Temple's inequality by Wick ordering in two dimensions

(a) A particle in two dimensions has H = −∇² + V with V = x⁴/10 + y⁴/4 − x²y/5 + x² + y² (ħ²/2m = 1). E₀ is its lowest energy. Enclose E₀ from the mean and variance of H in a Gaussian.
(b) As in (a), with V = x⁴/10 + y⁴/4 − x²y + x² + y².

Bounds are rounded outwards (lower ones down, upper ones up), and energy variances are rounded up. Gaps and percentages come from the rounded numbers as printed.

(a) The ground state is unchanged by every reversal of coordinates that keeps V; let E₁ be the next such level. With V₀ = x² + 25y²/16,
  V − V₀ = (1/10)(x² − y)² + (1/4)(y² − 61/40)² + y²/10 − 3721/6400
V₀'s first such excited state is the one that grows as y times its Gaussian, at 1 + 5/4 + 5/2 = 19/4, so E₁ ≥ 19/4 − 3721/6400 > 41/10 = ρ. If E₁ ≥ ρ, then (H − E₀)(H − ρ) ≥ 0, so a state of mean energy η < ρ and variance σ² gives Temple's bounds η − σ²/(ρ − η) ≤ E₀ ≤ η.

If a Gaussian φ² gives x the variance α, the Wick powers :x²: = x² − α, :x³: = x³ − 3αx and :x⁴: = x⁴ − 6αx² + 3α² are orthogonal, with ⟨(:xⁿ:)²⟩ = n!αⁿ. Mixed powers are their products. In them, the constant term of Hφ/φ is η and the rest gives σ².

Take φ = e^(−x²/2 − 3y²/4), with variances (1/2, 1/3). Then
  Hφ/φ = x⁴/10 + y⁴/4 − x²y/5 − 5y²/4 + 5/2
    = (1/10):x⁴: + (1/4):y⁴: − (1/5):x²y: + (3/10):x²: − (3/4):y²: − (1/10):y: + 269/120
  σ² = (1/10)²(3/2) + (1/4)²(8/27) + (1/5)²(1/6) + (3/10)²(1/2) + (3/4)²(2/9) + (1/10)²(1/3) ≤ 0.214
with 58% of that from :y²:. So η = 269/120 and E₀ ≥ 269/120 − 0.214/(41/10 − 269/120) > 2.126.

Take φ = e^(−3x²/5 − 13y²/20), with variances (5/12, 5/13). Then
  Hφ/φ = x⁴/10 + y⁴/4 − x²y/5 − 11x²/25 − 69y²/100 + 5/2
    = (1/10):x⁴: + (1/4):y⁴: − (1/5):x²y: − (19/100):x²: − (147/1300):y²: − (1/12):y: + 11975/5408
  σ² = (1/10)²(625/864) + (1/4)²(15000/28561) + (1/5)²(125/936) + (19/100)²(25/72) + (147/1300)²(50/169) + (1/12)²(5/13) ≤ 0.0644
with 51% of that from :y⁴:. So η = 11975/5408 and E₀ ≥ 11975/5408 − 0.0644/(41/10 − 11975/5408) > 2.180.

So 2.180 ≤ E₀ ≤ 2.215, a gap of 1.6% of the zero-point energy. Numerically (uncertified) E₀ ≈ 2.2051. On the same scale the lower bounds 2.126 and 2.180 miss it by 3.6% and 1.1%, and the upper bounds 2.242 and 2.215 by 1.7% and 0.45%.

(b) With V₀ = x²/4 + y²,
  V − V₀ = (1/10)(x² − 7y²/6 − 7y/6 + 7/12)² + (41/360)(y² − 49y/41 − 71/82)² + (7/30)(xy − 23x/14)² + x²/280 + (17/492)(y − 49/34)² − 13/68
V₀'s first such excited state is the one that grows as x² times its Gaussian, at 1/2 + 1 + 1 + 1 = 7/2, so E₁ ≥ 7/2 − 13/68 > 33/10 = ρ.

Take φ = e^(−x²/2 − y²/2), with variances (1/2, 1/2). Then
  Hφ/φ = x⁴/10 + y⁴/4 − x²y + 2
    = (1/10):x⁴: + (1/4):y⁴: − :x²y: + (3/10):x²: + (3/4):y²: − (1/2):y: + 181/80
  σ² = (1/10)²(3/2) + (1/4)²(3/2) + (1/4) + (3/10)²(1/2) + (3/4)²(1/2) + (1/2)²(1/2) ≤ 0.81
with 35% of that from :y²:. So η = 181/80 and E₀ ≥ 181/80 − 0.81/(33/10 − 181/80) = 9839/6640 > 1.481.

Take φ = e^(−5x²/8 − 5y²/8), with variances (2/5, 2/5). Then
  Hφ/φ = x⁴/10 + y⁴/4 − x²y − 9x²/16 − 9y²/16 + 5/2
    = (1/10):x⁴: + (1/4):y⁴: − :x²y: − (129/400):x²: + (3/80):y²: − (2/5):y: + 1109/500
  σ² = (1/10)²(384/625) + (1/4)²(384/625) + (16/125) + (129/400)²(8/25) + (3/80)²(8/25) + (2/5)²(2/5) ≤ 0.271
with 47% of that from :x²y:. So η = 1109/500 and E₀ ≥ 1109/500 − 0.271/(33/10 − 1109/500) > 1.967.

So 1.967 ≤ E₀ ≤ 2.218, a gap of 12% of the zero-point energy. Numerically (uncertified) E₀ ≈ 2.1470. On the same scale the lower bounds 1.481 and 1.967 miss it by 31% and 8.4%, and the upper bounds 2.263 and 2.218 by 5.4% and 3.3%.